An SU(N) antiferromagnet on a wheel with five spokes

Each site has one of N colours A, B, …, and Pᵢⱼ swaps two sites. Enclose the lowest eigenvalue E₀ of
  (a) H = 4P₁₂ + 2P₁₅ + 2P₁₆ + 2P₂₃ + P₂₆ + P₃₄ + 2P₃₆ + 4P₄₅ + 2P₄₆ + 2P₅₆, with N = 3
  (b) H = 2P₁₂ + 2P₁₅ + 3P₁₆ + 2P₂₃ + 3P₂₆ + 2P₃₄ + 3P₃₆ + 2P₄₅ + 3P₄₆ + 3P₅₆, with N = 3
  (c) H = P₁₂ + P₁₅ + P₁₆ + P₂₃ + P₂₆ + P₃₄ + P₃₆ + P₄₅ + P₄₆ + P₅₆, with N = 3

Bounds are rounded outwards (lower ones down, upper ones up). Percentages come from the rounded numbers as printed.

(a) Each swap is ±1, so E₀ ≥ −22. A group of sites is classified by Young diagrams of at most N rows, written by their row lengths. The sum of the swaps of a new site with the group equals the content of the new box, its column minus its row (Jucys and Murphy). Too few colours forbid the lowest contents. The swaps of two new sites with a group add up to their two contents minus their own swap, which must be 1 if their boxes share a row and −1 if they share a column. Split H into the left sides of
  (1/2)(P₁₂ + P₁₅ + P₂₆ + P₅₆) ≥ −1: adding 1 and 6 to {2, 5} gives at least 1 − 2 − 1 from (1, 1), −1 + 0 − 1 from (2)
  (3/2)(P₁₂ + P₁₆ + P₂₃ + P₃₆) ≥ −3: adding 1 and 3 to {2, 6} gives at least 1 − 2 − 1 from (1, 1), −1 + 0 − 1 from (2)
  (1/2)(P₁₅ + P₁₆ + P₄₅ + P₄₆) ≥ −1: adding 1 and 4 to {5, 6} gives at least 1 − 2 − 1 from (1, 1), −1 + 0 − 1 from (2)
  (1/2)(P₁₂ + P₂₃ + P₂₆) ≥ −1: site 2's box has content at least 1 − N = −2
  P₃₄ + P₄₅ + P₄₆ ≥ −2: site 4's box has content at least −2
  P₁₅ + P₄₅ + P₅₆ ≥ −2: site 5's box has content at least −2
  (1/2)(P₃₆ + P₄₆ + P₅₆) ≥ −1: site 6's box has content at least −2
  (3/2)P₁₂ + (3/2)P₄₅ ≥ −3
The shared terms add up: 3/2 + 1/2 + 3/2 + 1/2 = 4 for P₁₂; 3/2 + 1/2 + 1 + 1 = 4 for P₄₅; 1/2 + 1/2 + 1 = 2 for P₁₅; 1/2 + 1/2 = 1 for P₂₆; 1/2 + 1 + 1/2 = 2 for P₅₆, P₄₆; 3/2 + 1/2 = 2 for P₁₆, P₂₃, P₃₆. So E₀ ≥ −14.

For an upper bound, take the antisymmetric states of colours ABC on sites 1, 2 and 3; ABC on sites 4, 5 and 6. A swap is −1 within a group, and between groups its mean is the chance that the two colours agree. So ⟨H⟩ = 4·(−1) + 2·(1/3) + 2·(1/3) + 2·(−1) + 1/3 + 1/3 + 2·(1/3) + 4·(−1) + 2·(−1) + 2·(−1) = −34/3 ≤ −11.3333.

Hence −14 ≤ E₀ ≤ −11.3333, a gap of 14% of the trial energy's depth below the spectrum's mean (at 22/3). Numerically (uncertified) E₀ ≈ −12.0098, so the lower bound has 75% of the slack.

(b) Each swap is ±1, so E₀ ≥ −25. Split H into the left sides of
  P₁₂ + P₁₅ + P₂₆ + P₅₆ ≥ −2: adding 1 and 6 to {2, 5} gives at least 1 − 2 − 1 from (1, 1), −1 + 0 − 1 from (2)
  P₁₂ + P₁₆ + P₂₃ + P₃₆ ≥ −2: adding 1 and 3 to {2, 6} gives at least 1 − 2 − 1 from (1, 1), −1 + 0 − 1 from (2)
  P₁₅ + P₁₆ + P₄₅ + P₄₆ ≥ −2: adding 1 and 4 to {5, 6} gives at least 1 − 2 − 1 from (1, 1), −1 + 0 − 1 from (2)
  P₂₃ + P₂₆ + P₃₄ + P₄₆ ≥ −2: adding 2 and 4 to {3, 6} gives at least 1 − 2 − 1 from (1, 1), −1 + 0 − 1 from (2)
  P₃₄ + P₃₆ + P₄₅ + P₅₆ ≥ −2: adding 3 and 5 to {4, 6} gives at least 1 − 2 − 1 from (1, 1), −1 + 0 − 1 from (2)
  P₁₆ + P₂₆ + P₃₆ + P₄₆ + P₅₆ ≥ −2: site 6's box has content at least −2
Here 1 + 1 = 2 for P₁₂, P₁₅, P₂₃, P₄₅, P₃₄; 1 + 1 + 1 = 3 for P₂₆, P₅₆, P₁₆, P₃₆, P₄₆. So E₀ ≥ −12.

For an upper bound, take the antisymmetric states of colours ABC on sites 1, 2 and 3; ABC on sites 4, 5 and 6. So ⟨H⟩ = 2·(−1) + 2·(1/3) + 3·(1/3) + 2·(−1) + 3·(1/3) + 2·(1/3) + 3·(1/3) + 2·(−1) + 3·(−1) + 3·(−1) = −23/3 ≤ −7.6666.

Hence −12 ≤ E₀ ≤ −7.6666, a gap of 27% of the trial energy's depth below the spectrum's mean (at 25/3). Numerically E₀ ≈ −9.4721, so the lower bound has 58% of the slack.

(c) Each swap is ±1, so E₀ ≥ −10. Split H into the left sides of
  (1/2)(P₁₂ + P₁₅ + P₂₆ + P₅₆) ≥ −1: adding 1 and 6 to {2, 5} gives at least 1 − 2 − 1 from (1, 1), −1 + 0 − 1 from (2)
  (1/2)(P₁₂ + P₁₆ + P₂₃ + P₃₆) ≥ −1: adding 1 and 3 to {2, 6} gives at least 1 − 2 − 1 from (1, 1), −1 + 0 − 1 from (2)
  (1/2)(P₁₅ + P₁₆ + P₄₅ + P₄₆) ≥ −1: adding 1 and 4 to {5, 6} gives at least 1 − 2 − 1 from (1, 1), −1 + 0 − 1 from (2)
  (1/2)(P₂₃ + P₂₆ + P₃₄ + P₄₆) ≥ −1: adding 2 and 4 to {3, 6} gives at least 1 − 2 − 1 from (1, 1), −1 + 0 − 1 from (2)
  (1/2)(P₃₄ + P₃₆ + P₄₅ + P₅₆) ≥ −1: adding 3 and 5 to {4, 6} gives at least 1 − 2 − 1 from (1, 1), −1 + 0 − 1 from (2)
Here 1/2 + 1/2 = 1 for P₁₂, P₁₅, P₂₆, P₅₆, P₁₆, P₂₃, P₃₆, P₄₅, P₄₆, P₃₄. So E₀ ≥ −5.

For an upper bound, take the antisymmetric states of colours ABC on sites 1, 2 and 3; ABC on sites 4, 5 and 6. So ⟨H⟩ = −1 + 1/3 + 1/3 − 1 + 1/3 + 1/3 + 1/3 − 1 − 1 − 1 = −10/3 ≤ −3.3333.

Hence −5 ≤ E₀ ≤ −3.3333, a gap of 25% of the trial energy's depth below the spectrum's mean (at 10/3). Numerically E₀ ≈ −4.2361, so the upper bound has 54% of the slack.